Lowest level of a polyomino of 14 squares with repulsive and attractive walls

· · A B · ·
C · D · · ·
E F G H I J
K L M N · ·

In the union of these 14 unit squares, a particle has the energy ∫|∇ψ|² + ∮αψ², so that ∂ψ/∂n + αψ = 0 on the boundary. Here α = −1 along the top of F, the top of AB and the bottom of IJ; and α = 2 on every other wall. Bound the lowest eigenvalue λ, in the continuum, and decide its sign. Also bound s = ∫ψ² over the walls with α = −1, for the normalized ground state.

Bounds are rounded outwards (lower ones down, upper ones up). Gaps and the bounds on s come from the printed numbers.

A constant ψ gives λ ≤ (2×19 − 1×5)/14 = 33/14. Along a straight run of squares, the energy per unit probability is at least the lowest level of an interval with the same length and end coefficients.

direction | runs | length | α at the ends | level ≥
along x | AB | 2 | 2, 2 | 1.159
along x | C, D | 1 | 2, 2 | 2.960
along x | EFGHIJ | 6 | 2, 2 | 0.202
along x | KLMN | 4 | 2, 2 | 0.399
along y | ADGM | 4 | −1, 2 | −1.000
along y | B, I, J | 1 | −1, 2 | −0.759
along y | CEK | 3 | 2, 2 | 0.631
along y | FL | 2 | −1, 2 | −0.975
along y | HN | 2 | 2, 2 | 1.159

No square's two runs are cheaper than G's, so slicing gives λ ≥ −0.798.

From above, try a piecewise bilinear ψ with these corner values:

 ·  ·  7 15  7  ·  ·
 0  0  2  4  2  ·  ·
 0  0  1  0  0  0  0
 0  0  0  0  0  1  1
 0  0  0  0  0  ·  ·

Summed over A to N, ∫|∇ψ|² = (570 + 570 + 0 + 48 + 0 + 4 + 4 + 0 + 4 + 6 + 0 + 0 + 0 + 0)/6 = 201 and ∫ψ² = (2040 + 2040 + 0 + 132 + 0 + 4 + 4 + 0 + 4 + 12 + 0 + 0 + 0 + 0)/36 = 353/3. The integral of ψ² is 763/3 where α = −1 and 62 where α = 2. So λ ≤ 212/353 ≤ 0.6006.

Hersch's method gives each shared edge its own number p, and adds p∫ψ² over that edge to the energy on one side and −p∫ψ² on the other, which changes nothing in total. Each square then separates into intervals with these Robin coefficients at their ends (α at walls), and λ is at least the lowest square's level. The table gives each interval's two coefficients and its ground state, with rounded constants and coordinates measured within the square, and adds up the exact levels, each rounded down.

square | x ends: ground state | y ends: ground state | level ≥
A | (2, 0.08): sin(1.13x + 0.51) | (1.03, −1): sinh(0.995y + 2.0) | 1.272 − 0.991 = 0.281
B | (−0.08, 2): sin(1.02(1−x) + 0.47) | (2, −1): sinh(0.871y + 0.47) | 1.041 − 0.759 = 0.282
C | (2, 2): cos(1.72x − 0.86) | (−1.64, 2): sinh(1.63(1−y) + 1.1) | 2.960 − 2.648 = 0.312
D | (2, 2): cos(1.72x − 0.86) | (−1.17, −1.03): cosh(1.64(1−y) − 0.74) | 2.960 − 2.680 = 0.280
E | (2, −1.3): sinh(1.25x + 0.73) | (0.73, 1.64): cos(1.37y − 0.49) | −1.568 + 1.867 = 0.299
F | (1.3, 0.5): cos(1.21x − 0.82) | (0.49, −1): cosh(1.09y + 0.48) | 1.468 − 1.188 = 0.280
G | (−0.5, −0.38): cosh(0.976(1−x) − 0.41) | (0.35, 1.17): cos(1.11y − 0.30) | −0.954 + 1.241 = 0.287
H | (0.38, −1.4): cosh(1.49x + 0.26) | (1.27, 2): cos(1.58y − 0.68) | −2.213 + 2.494 = 0.281
I | (1.4, 0.08): cos(1.02x − 0.94) | (−1, 2): sinh(0.871(1−y) + 0.47) | 1.039 − 0.759 = 0.280
J | (−0.08, 2): sin(1.02(1−x) + 0.47) | (−1, 2): sinh(0.871(1−y) + 0.47) | 1.041 − 0.759 = 0.282
K | (2, −0.45): sin(0.651x + 0.31) | (2, −0.73): sinh(0.366y + 0.19) | 0.424 − 0.134 = 0.290
L | (0.45, −0.36): sinh(0.264x + 0.67) | (2, −0.49): sin(0.591y + 0.29) | −0.070 + 0.349 = 0.279
M | (0.36, −0.49): cosh(0.566x + 0.75) | (2, −0.35): sin(0.777y + 0.37) | −0.320 + 0.603 = 0.283
N | (0.49, 2): cos(1.33x − 0.35) | (2, −1.27): sinh(1.22y + 0.71) | 1.780 − 1.481 = 0.299

Hence λ ≥ 0.279, set by L. Subdividing tightens this. Each row below uses the optimal p on its grid for the lower bound, and Rayleigh–Ritz with piecewise biquadratic functions for the upper one. The best trial state's kinetic energy is 1.76. Graded parts grow as 1:3:5:… from both ends.

parts per side | numbers p | functions | lower | upper | gap/kinetic energy | time
1 | 16 | 81 | 0.282 | 0.366 | 4.8% | 9 ms
2 equal | 88 | 273 | 0.320 | 0.359 | 2.2% | 20 ms
4 graded | 400 | 993 | 0.3470 | 0.3553 | 0.47% | 50 ms
8 graded | 1696 | 3777 | 0.3525 | 0.3545 | 0.11% | 0.2 s
16 graded | 6976 | 14721 | 0.35386 | 0.35435 | 0.028% | 0.7 s

The attraction is too weak to pull λ below zero, which the printed certificate is the first to prove.

If α = −1 is changed to β, the old ground state shows that the new level is at most 0.35435 + (β + 1)s.

β | lower | upper | hence
−1.5 | −1.0165 | −1.0163 | s ≤ 2.75
−1.1 | 0.11711 | 0.11751 | s ≤ 2.38
−0.9 | 0.5623 | 0.5639 | s ≥ 2.07
−0.5 | 1.0325 | 1.0346 | s ≥ 1.35

The best biquadratic trial state has s = 2.24, with 73.8% along the top of AB, 25.3% along the bottom of IJ and 0.9% along the top of F.